Ising model on the layered tetragonal lattice, with J₁, J₂, J₃, J₄, J₆ and J₇

The infinite layered tetragonal lattice consists of the integer points (x, y, z), with metric R² = 2x² + 2y² + 3z². Each site has a spin σ = ±1, and H = Σ J σᵢσⱼ, counting each pair once, with couplings labelled by symmetry class.

class | R² | example | pairs per site
1 | 2 | (0,0,0) to (1,0,0) | 2
2 | 3 | (0,0,0) to (0,0,1) | 1
3 | 4 | (0,0,0) to (1,1,0) | 2
4 | 5 | (0,0,0) to (1,0,1) | 4
6 | 8 | (0,0,0) to (2,0,0) | 2
7 | 10 | (0,0,0) to (2,1,0) | 4

Bound the ground-state energy per site, E₀, for (J₁, J₂, J₃, J₄, J₆, J₇) = (3, 1, 1, −1, 1, −1), (−4, 1, 2, 1, 1, 1), (4, 1, 1, 1, 1, −1), (−5, −3, 1, 1, −1, 1) and (4, 3, −2, 1, 3, −2).

With spatial averages C = ⟨σᵢσⱼ⟩, the energy per site is E = 2J₁C₁ + J₂C₂ + 2J₃C₃ + 4J₄C₄ + 2J₆C₆ + 4J₇C₇. An inequality that holds in every state of a small cluster can be averaged over all the cluster's symmetry images. That makes it a linear constraint on these moments in any configuration, periodic or not. Below, a, b, c, … are the values on a cluster's sites, in order, and brackets give the classes of their pairs. Each step adds a constraint that the last optimum violates, and minimizes E again. The steps were picked from a wider search, with the final certificate known.

For (3, 1, 1, −1, 1, −1), E = 6C₁ + C₂ + 2C₃ − 4C₄ + 2C₆ − 4C₇. Term by term, E ≥ −19 at the moments (C₁, C₂, C₃, C₄, C₆, C₇) = (−1, −1, −1, 1, −1, 1).
On the triangle a (0,0,0), b (2,0,0), c (1,0,1) [ac, bc in class 4; ab in 6], ⟨(a+b−c)²⟩ = 3 − 4C₄ + 2C₆ ≥ 1, as the sum is odd, so L₁ = 1 − 2C₄ + C₆ ≥ 0. It was −2 at the last optimum; now linear programming gives E ≥ −15 at (−1, −1, −1, 1, 1, 1).
On the right triangle a (0,0,0), b (1,0,0), c (0,1,0) [ab, ac in 1; bc in 3], (a+b+c)² ≥ 1 gives L₂ = 1 + 2C₁ + C₃ ≥ 0. It was −2; now E ≥ −11 at (−1, −1, 1, 1, 1, 1).
On (0,0,0), (2,0,0), (0,1,0) [ac in 1; ab in 6; bc in 7], (a−b+c)² ≥ 1 gives L₃ = 1 + C₁ − C₆ − C₇ ≥ 0. It was −2, but (−1, −1, 1, 0, −1, 1) still reaches −11.
On (0,0,0), (2,0,0), (1,2,0) [ab in 6; ac, bc in 7], (a+b−c)² ≥ 1 gives L₄ = 1 + C₆ − 2C₇ ≥ 0. It was −2; now E ≥ −25/3 at (−1, −1, 1, 1/3, −1/3, 1/3).
On (0,0,0), (1,0,0), (0,0,1) [ab in 1; ac in 2; bc in 4], (a+b+c)² ≥ 1 gives L₅ = 1 + C₁ + C₂ + C₄ ≥ 0. It was −2/3; now E ≥ −8 at (−1/2, −1, 0, 1/2, 0, 1/2).
The certificate is E + 8 = (9/4)L₁ + 2L₂ + (3/2)L₃ + (5/4)L₄ + (1/2)L₅ + (1/2)(1 + C₂), in which no term is negative. From above, a search of periodic cells suggests σ = −1 only where 2x + y + 2z ≡ 0, 1 mod 4 (4-site cell). Per cell 6 of 8, 4 of 4, 4 of 8, 4 of 16, 4 of 8 and 4 of 16 pairs are antiparallel, which matches the optimum, so E₀ = −8.
Relative to the ordering energy (a uniformly random configuration’s energy minus this one’s), 8, the gap went 138%, 88%, 38%, 38%, 4.2%, 0, and dropping one constraint reopens it to 38% (L₁), 46% (L₂), 38% (L₃), 25% (L₄) or 4.2% (L₅). For general couplings the multipliers are (3J₁ − 6J₃ − 6J₄ + 2J₆ + 2J₇)/4 on L₁, 2J₃ on L₂, (J₁ − 2J₃ − 2J₄ − 2J₆ − 2J₇)/2 on L₃, (2J₃ + 2J₄ + 2J₆ − J₁ − 6J₇)/4 on L₄, (3J₁ − 6J₃ + 2J₄ + 2J₆ + 2J₇)/2 on L₅ and (2J₂ + 6J₃ − 3J₁ − 2J₄ − 2J₆ − 2J₇)/2 on (1 + C₂). Varying J₃ alone, the proof holds for 5/6 ≤ J₃ ≤ 7/6.

For (−4, 1, 2, 1, 1, 1), E = −8C₁ + C₂ + 4C₃ + 4C₄ + 2C₆ + 4C₇. With L₁ to L₅, E ≥ −23 at (1, −1, −1, −1, −1, −1).
On the sites of L₂, (b+c−a)² ≥ 1 gives L₆ = 1 − 2C₁ + C₃ ≥ 0. It was −2; now E ≥ −15 at (1, −1, 1, −1, −1, −1).
On the sites of L₄, (a+b+c)² ≥ 1 gives L₇ = 1 + C₆ + 2C₇ ≥ 0. It was −2; now E ≥ −11 at (1, −1, 1, −1, −1, 0).
On (0,0,0), (1,0,0), (2,0,0) [ab, bc in 1; ac in 6], (a−b+c)² ≥ 1 gives L₈ = 1 − 2C₁ + C₆ ≥ 0. It was −2, but (1, −1, 1, −1, 1, −1) still reaches −11.
On the sites of L₃, (b+c−a)² ≥ 1 gives L₉ = 1 − C₁ − C₆ + C₇ ≥ 0. It was −2; now E ≥ −21/2 at (1/2, −1/2, 0, −1, 0, −1/2).
On (1,0,0), (0,1,0), (0,0,1) [ab in 3; ac, bc in 4], (a+b+c)² ≥ 1 gives L₁₀ = 1 + C₃ + 2C₄ ≥ 0. It was −1; now E ≥ −9 at (1/2, −1, 0, −1/2, 0, −1/2).
The certificate is E + 9 = 2L₆ + (3/2)L₇ + (3/2)L₈ + L₉ + 2L₁₀ + (1 + C₂). Take σ = −1 only where y + 2z ≡ 0, 1 mod 4 (4-site cell). Per cell 2 of 8, 4 of 4, 4 of 8, 12 of 16, 4 of 8 and 12 of 16 pairs are antiparallel, which matches the optimum, so E₀ = −9.
Relative to the ordering energy, 9, the gap went 156%, 67%, 22%, 22%, 17%, 0, and dropping one constraint reopens it to 22% (L₆), 22% (L₇), 22% (L₈), 22% (L₉) or 17% (L₁₀). As C₇ = −1/2 + (3/8)L₇ − (1/8)L₈ + (1/4)L₉, any configuration within ε of E₀ has −1/2 − (1/12)ε ≤ C₇ ≤ −1/2 + (1/4)ε.

For (4, 1, 1, 1, 1, −1), E = 8C₁ + C₂ + 2C₃ + 4C₄ + 2C₆ − 4C₇. With L₁ to L₁₀, E ≥ −11 at (−1, 1, 1, −1, −1, 0).
On (0,0,0), (1,0,0), (2,1,0) [ab in 1; bc in 3; ac in 7], (a+b−c)² ≥ 1 gives L₁₁ = 1 + C₁ − C₃ − C₇ ≥ 0. It was −1; now E ≥ −9 at (−2/3, 1/3, 1/3, −2/3, −1, 0).
On the sites of L₁, (a+b+c)² ≥ 1 gives L₁₂ = 1 + 2C₄ + C₆ ≥ 0. It was −4/3; now E ≥ −8 at (−1/2, 0, 0, −1/2, 0, 1/2).
On a (−1,0,0), b (0,0,0), c (1,0,0), d (0,1,0), e (0,0,1) [ab, bc, bd in 1; be in 2; ad, cd in 3; ae, ce, de in 4; ac in 6], ⟨(a+b+c+d+e)²⟩ = 5 + 6C₁ + 2C₂ + 4C₃ + 6C₄ + 2C₆ ≥ 1, so L₁₃ = 2 + 3C₁ + C₂ + 2C₃ + 3C₄ + C₆ ≥ 0. It was −1; now E ≥ −7 at (−1/2, 1, 0, −1/2, 0, 1/2).
The certificate is E + 7 = L₂ + (1/3)L₃ + L₄ + (5/3)L₁₁ + (4/3)L₁₃ + (1/3)(1 − C₂). Take σ = −1 only where 2x + y ≡ 0, 1 mod 4 (4-site cell). Per cell 6 of 8, 0 of 4, 4 of 8, 12 of 16, 4 of 8 and 4 of 16 pairs are antiparallel, which matches the optimum, so E₀ = −7.
Relative to the ordering energy, 7, the gap went 57%, 29%, 14%, 0, and dropping one constraint reopens it to 19% (L₂), 24% (L₄), 29% (L₁₁) or 14% (L₁₃). Dropping just L₃ costs nothing. The simpler choice of σ = −1 only where x + y ≡ 0 mod 2 (2-site cell) has moments (−1, 1, 1, −1, 1, −1), so the certificate's nonzero term is L₄ = 4, and it lies 4 above the lower bound.

For (−5, −3, 1, 1, −1, 1), E = −10C₁ − 3C₂ + 2C₃ + 4C₄ − 2C₆ + 4C₇. With L₁ to L₁₃, E ≥ −13 at (1, 1, 1, −1, 1, 1).
On the sites of L₅, (b+c−a)² ≥ 1 gives L₁₄ = 1 − C₁ − C₂ + C₄ ≥ 0. It was −2; now E ≥ −9 at (1/2, 0, 0, −1/2, 0, −1/2).
On the sites of L₁₃, ⟨(a−b+c+d+e)²⟩ = 5 − 6C₁ − 2C₂ + 4C₃ + 6C₄ + 2C₆ ≥ 1, so L₁₅ = 2 − 3C₁ − C₂ + 2C₃ + 3C₄ + C₆ ≥ 0. It was −1; now E ≥ −17/2 at (1/2, 1/2, 0, 0, 0, −1/2).
On a (0,−1,0), b (−1,0,0), c (0,0,0), d (1,0,0), e (0,1,0), f (0,0,1) [ac, bc, cd, ce in 1; cf in 2; ab, ad, be, de in 3; af, bf, df, ef in 4; ae, bd in 6], ⟨(a+b−2c+d+e+f)²⟩ = 9 − 16C₁ − 4C₂ + 8C₃ + 8C₄ + 4C₆ ≥ 1, so L₁₆ = 2 − 4C₁ − C₂ + 2C₃ + 2C₄ + C₆ ≥ 0. It was −1/2; now E ≥ −8 at (1/2, 1, 0, 1/2, 0, −1/2).
The certificate is E + 8 = (1/4)L₇ + (1/4)L₈ + (7/2)L₉ + 2L₁₄ + L₁₆. Take σ = −1 only where y ≡ 0, 1 mod 4 (4-site cell). Per cell 2 of 8, 0 of 4, 4 of 8, 4 of 16, 4 of 8 and 12 of 16 pairs are antiparallel, which matches the optimum, so E₀ = −8.
Relative to the ordering energy, 8, the gap went 63%, 13%, 6.3%, 0, and dropping one constraint reopens it to 4.2% (L₇), 4.2% (L₈), 88% (L₉), 25% (L₁₄) or 6.3% (L₁₆). For general couplings the multipliers are 2J₃ − 2J₂ − 8J₄ on L₆, (J₁ − 2J₂ + 2J₃ − 6J₄ + 2J₆ + 6J₇)/4 on L₇, (2J₂ + 2J₄ + 2J₆ − 3J₁ − 6J₃ − 2J₇)/4 on L₈, (2J₂ + 6J₄ + 2J₇ − J₁ − 2J₃ − 2J₆)/2 on L₉, −2J₂ − 4J₄ on L₁₄ and J₂ + 4J₄ on L₁₆. Varying J₃ alone, the proof holds for 1 ≤ J₃ ≤ 7/6.

For (4, 3, −2, 1, 3, −2), E = 8C₁ + 3C₂ − 4C₃ + 4C₄ + 6C₆ − 8C₇. With L₁ to L₁₆, E ≥ −27/2 at (−1/2, −1/2, 1/2, 0, −1, 0).
On (0,0,0), (2,0,0), (1,1,0) [ac, bc in 3; ab in 6], (a+b−c)² ≥ 1 gives L₁₇ = 1 − 2C₃ + C₆ ≥ 0. It was −1; now E ≥ −59/5 at (−3/5, −3/5, 1/5, 1/5, −3/5, 1/5).
On the sites of L₈, (a+b+c)² ≥ 1 gives L₁₈ = 1 + 2C₁ + C₆ ≥ 0. It was −4/5; now E ≥ −11 at (−1/3, −1/3, 1/3, −1/3, −1/3, 1/3).
On a (−1,0,0), b (0,0,0), c (1,0,0), d (0,1,0), e (1,1,0), f (0,0,1), g (0,1,1) [ab, bc, bd, ce, de, fg in 1; bf, dg in 2; ad, be, cd in 3; af, bg, cf, df, eg in 4; ag, cg, ef in a further class 5, with R² = 7; ac in 6; ae in 7], ⟨(a+2b+c+d−e+2f+g)²⟩ = 13 + 12C₁ + 10C₂ + 14C₄ + 2C₆ − 2C₇ ≥ 1, so L₁₉ = 6 + 6C₁ + 5C₂ + 7C₄ + C₆ − C₇ ≥ 0. It was −2/3; now E ≥ −32/3 at (−1/3, −2/3, 1/3, 0, −1/3, 1/3).
On a (0,0,0), b (1,0,0), c (2,0,0), d (0,0,1), e (1,0,1) [ab, bc, de in 1; ad, be in 2; ae, bd, ce in 4; ac in 6; cd in a further class 8, with R² = 11], ⟨(a+b+c+d+e)²⟩ = 5 + 6C₁ + 4C₂ + 6C₄ + 2C₆ + 2C₈ ≥ 1, so 2 + 3C₁ + 2C₂ + 3C₄ + C₆ + C₈ ≥ 0. On a (−1,0,0), b (0,0,0), c (1,0,0), d (0,2,0), e (0,0,1) [ab, bc in 1; be in 2; ae, ce in 4; ac, bd in 6; ad, cd in 7; de in 8], ⟨(a+b+c−d+e)²⟩ = 5 + 4C₁ + 2C₂ + 4C₄ − 4C₇ − 2C₈ ≥ 1, so 2 + 2C₁ + C₂ + 2C₄ − 2C₇ − C₈ ≥ 0. Adding these two cancels C₈ and leaves L₂₀ = 4 + 5C₁ + 3C₂ + 5C₄ + C₆ − 2C₇ ≥ 0. It was −2/3; now E ≥ −31/3 at (−1/3, −1, 1/3, 1/3, −1/3, 1/3).
The certificate is E + 31/3 = (1/2)L₁ + (7/3)L₄ + (4/3)L₁₁ + (4/3)L₁₇ + (5/6)L₁₈ + L₂₀. Take σ = −1 only where 2x − 2y + 3z ≡ 0, 1, 2 mod 6 (6-site cell). Per cell 8 of 12, 6 of 6, 4 of 12, 8 of 24, 8 of 12 and 8 of 24 pairs are antiparallel, which matches the optimum, so E₀ = −31/3.
Relative to the ordering energy, 31/3, the gap went 31%, 14%, 6.5%, 3.2%, 0, and dropping one constraint reopens it to 45% (L₄), 6.5% (L₁₁), 26% (L₁₇), 6.5% (L₁₈) or 3.2% (L₂₀). Dropping just L₁ costs nothing. As C₂ = −1 + (5/6)L₁ − (1/3)L₄ − (5/6)L₁₈ + (1/3)L₂₀, and C₂ ≥ −1 always, any configuration within ε of E₀ has −1 ≤ C₂ ≤ −1 + (5/3)ε.

The searches whose results were kept took 1 s.